A moment bootstrap for the Hubbard model on a two-dimensional net with triangles, hexagons and three sites per cell at n = 3/2

Spin-½ electrons move on an infinite two-dimensional lattice with sites A, B and C in each cell. Each cell's bonds, with the far end's cell offset in brackets, are of three types:
  α: A–B
  β: A–C, B–C
  γ: A–B(1,0), B–A(0,1)
Coordination numbers are 4 for A and B, and 2 for C.

  H = −Σ_bonds t T_ij + Σ_sites U d_i,

with T_ij = Σ_σ (c†_iσ c_jσ + h.c.), n_i = n_i↑ + n_i↓ and d_i = n_i↑ n_i↓. Here t = 1 and U = 2. There are n = 3/2 electrons per site, or 9/2 per cell, and e is the ground-state energy per site. Which families of operators raise the lower bound on e most?

Bounds on e are rounded outwards (lower ones down, upper ones up). Gaps and percentages come from the rounded bounds.

For any operators O_a, the matrix ⟨O_a† O_b⟩ is positive semidefinite. The expectation values (moments) of a ground state averaged over the symmetries of H obey this. So the least energy of all symmetric moments that do, and that have the given density, is a lower bound, which a sum of squares certifies. Sites are named by position, so B10 is site B of cell (1,0). The equations of motion
  [c↑(A01), H] = −[c↑(B00) + c↑(B01) + c↑(C01) + c↑(B11)] + 2 n↓(A01) c↑(A01),
  [c↑(C00), H] = −[c↑(A00) + c↑(B00)] + 2 n↓(C00) c↑(C00)
suggest which O to try.

Positive density matrices on single bonds, kept throughout, give e ≥ −0.6998. At that optimum the amplitudes g = ⟨c†_i↑ c_j↑⟩ around site A have Σg² = 3 × 0.298² + 0.212² ≈ 0.311, above Pauli's limit ⟨n↑⟩(1 − ⟨n↑⟩) = 0.700 × 0.300 ≈ 0.210. Operators are taken from windows: those of radius 0 and 1, counted in bonds, around the sites A00 B00 C00 A01 B01 C01 hold 6 and 12 sites. Taking as O every c_i and c†_i in the largest window gives −0.1301. That optimum has Σg² = 0.137² + 0.106² + 2 × 0.254² ≈ 0.159. The site is empty, spin up, spin down or doubly occupied with probabilities 0.0095, 0.3012, 0.3012 and 0.3881, for which Cauchy–Schwarz allows 0.3012(√0.0095 + √0.3881)² ≈ 0.156, so no state has these moments. Adding b_iσ = (2n_i,−σ − 1)c_iσ gives −0.0522.

Upper bounds come from trial states. Uncorrelated sites, filled at random so as to minimize just the on-site terms, have energy 1. A Hartree–Fock state with no appreciable local spins and about equal densities on equivalent sites gives e ≤ 0.0641. Separate strips holding 14/15 of the bonds, in matrix-product states of bond dimension 50, give e ≤ 0.1210. A gap is the distance from a lower bound to 0.0641, relative to the energy 1 − 0.0641 = 0.9359 gained over the uncorrelated sites.

Each round now tries every remaining family and keeps the best. One-site operators fill the window of radius 1, and the others that of radius 0, which has 7 bonds. Here a pair i, j is a bond; a triple i, j, k is any three connected sites; l is two bonds from i; ñ_i = n_i − 1; S is the spin. Adjoints and all spin components are included. The 3-site ρ is the density matrix of the sites A00 B00 C00, A00 C00 B10, A00 B00 A01 and A00 B10 A11. A ground state also has ⟨[H, O]⟩ = 0, which is tried for number-conserving O of low degree whose equation needs no new moments. Trials above a size limit were skipped. Each entry is the rise of the rounded lower bound, in percent of the distance 0.1163 from −0.0522 to the upper bound, and 0 stands for anything under 0.05.
family | new moments at first | round 1 | round 2 | round 3 | round 4 | round 5 | round 6
{n_i, n_i², S_i, c†_i c_j} | 192 | 0 | 0.8 | 0.2 | 0.2 | 0.1 | 0.1
{c_i c_i, c_i c_j} | 65 | 0 | 0 | 0.1 | 0.1 | 0.3 | 0
ñ_i c_j | 133 | 3.5 | 1.8 | 1.1 | 1.0 | 0.9 | 0.6
S_i c_j | 159 | 8.2 | kept | kept | kept | kept | kept
c†_i c_j c_j | 134 | 1.4 | 1.3 | 0.4 | 0.6 | 1.1 | kept
S_i S_j | 27 | 0 | 0 | 0 | 0 | 0 | 0
S_i b_j | 159 | 4.5 | 1.0 | 0.7 | 0.9 | 0.3 | not tried
c†_i c_j c_k | 487 | 0.4 | 2.5 | kept | kept | kept | kept
S_i c_l | 109 | 0 | 0.3 | 0.3 | 0.5 | 0.2 | 0.2
3-site ρ | 237 | 1.2 | 2.1 | 1.4 | 1.8 | kept | kept
⟨[H, O]⟩ = 0 | 0 | 3.0 | 2.1 | 2.0 | kept | kept | kept
Once S_i c_j is in, the gain from c†_i c_j c_k grows from 0.4% to 2.5%. Most of what S_i b_j offered in round 1 is also supplied by S_i c_j.

In the ladder each row adds to those above it. The last columns are some uncertified means at one optimum. Sums and limits use their unrounded values.
added | moments | largest matrix | seconds for this solve alone | lower bound | gap | d_i on A and B | d_i on C | T_ij on α | T_ij on β | T_ij on γ | Σg² | its Cauchy–Schwarz limit
bonds only | 30 | 4 | <0.1 | −0.6998 | 82% | 0.441 | 0.703 | 1.192 | 0.848 | 1.192 | 0.311 | 0.194
c_i | 48 | 12 | <0.1 | −0.1301 | 21% | 0.388 | 0.743 | 0.547 | 0.423 | 1.018 | 0.159 | 0.156
b_i | 93 | 24 | <0.1 | −0.0522 | 12% | 0.426 | 0.727 | 0.484 | 0.451 | 0.966 | 0.144 | 0.193
S_i c_j | 252 | 38 | 0.2 | −0.0427 | 11% | 0.437 | 0.734 | 0.489 | 0.443 | 0.985 | 0.148 | 0.202
c†_i c_j c_k | 873 | 74 | 1 | −0.0398 | 11% | 0.439 | 0.736 | 0.485 | 0.441 | 0.991 | 0.150 | 0.203
⟨[H, O]⟩ = 0 | 873 | 74 | 1 | −0.0375 | 11% | 0.427 | 0.766 | 0.465 | 0.428 | 1.016 | 0.154 | 0.206
3-site ρ | 1012 | 74 | 2 | −0.0354 | 11% | 0.427 | 0.768 | 0.471 | 0.427 | 1.013 | 0.154 | 0.207
c†_i c_j c_j | 1218 | 88 | 3 | −0.0341 | 10% | 0.430 | 0.768 | 0.471 | 0.427 | 1.016 | 0.154 | 0.208
ñ_i c_j | 1453 | 102 | 4 | −0.0334 | 10% | 0.432 | 0.766 | 0.468 | 0.429 | 1.018 | 0.155 | 0.208
all the others at once | 2281 | 124 | 12 | −0.0331 | 10% | 0.432 | 0.767 | 0.470 | 0.428 | 1.018 | 0.155 | 0.209

From the bound −0.0334 after round 6, leaving out c_i costs 0.1084; 3-site ρ costs 0.0024; ⟨[H, O]⟩ = 0 costs 0.0023; b_i costs 0.0023; S_i c_j costs 0.0021; c†_i c_j c_j costs 0.0010; ñ_i c_j costs 0.0007; c†_i c_j c_k costs 0.0006.

The gap 0.0972 of the best bound splits among the terms of H by the difference of their uncertified means:
term | coefficient per site | mean in the bound | in the best trial state | part of the gap
d_i on A and B | 4/3 | 0.43201 | 0.48584 | 0.0718
d_i on C | 2/3 | 0.76720 | 0.73267 | −0.0230
T_ij on α bonds | −1/3 | 0.46980 | 0.38932 | 0.0268
T_ij on β bonds | −2/3 | 0.42791 | 0.48084 | −0.0353
T_ij on γ bonds | −2/3 | 1.01792 | 0.93278 | 0.0568
These approximate parts add up to 0.0971.

Result: −0.0331 ≤ e ≤ 0.0641, a gap of 10%.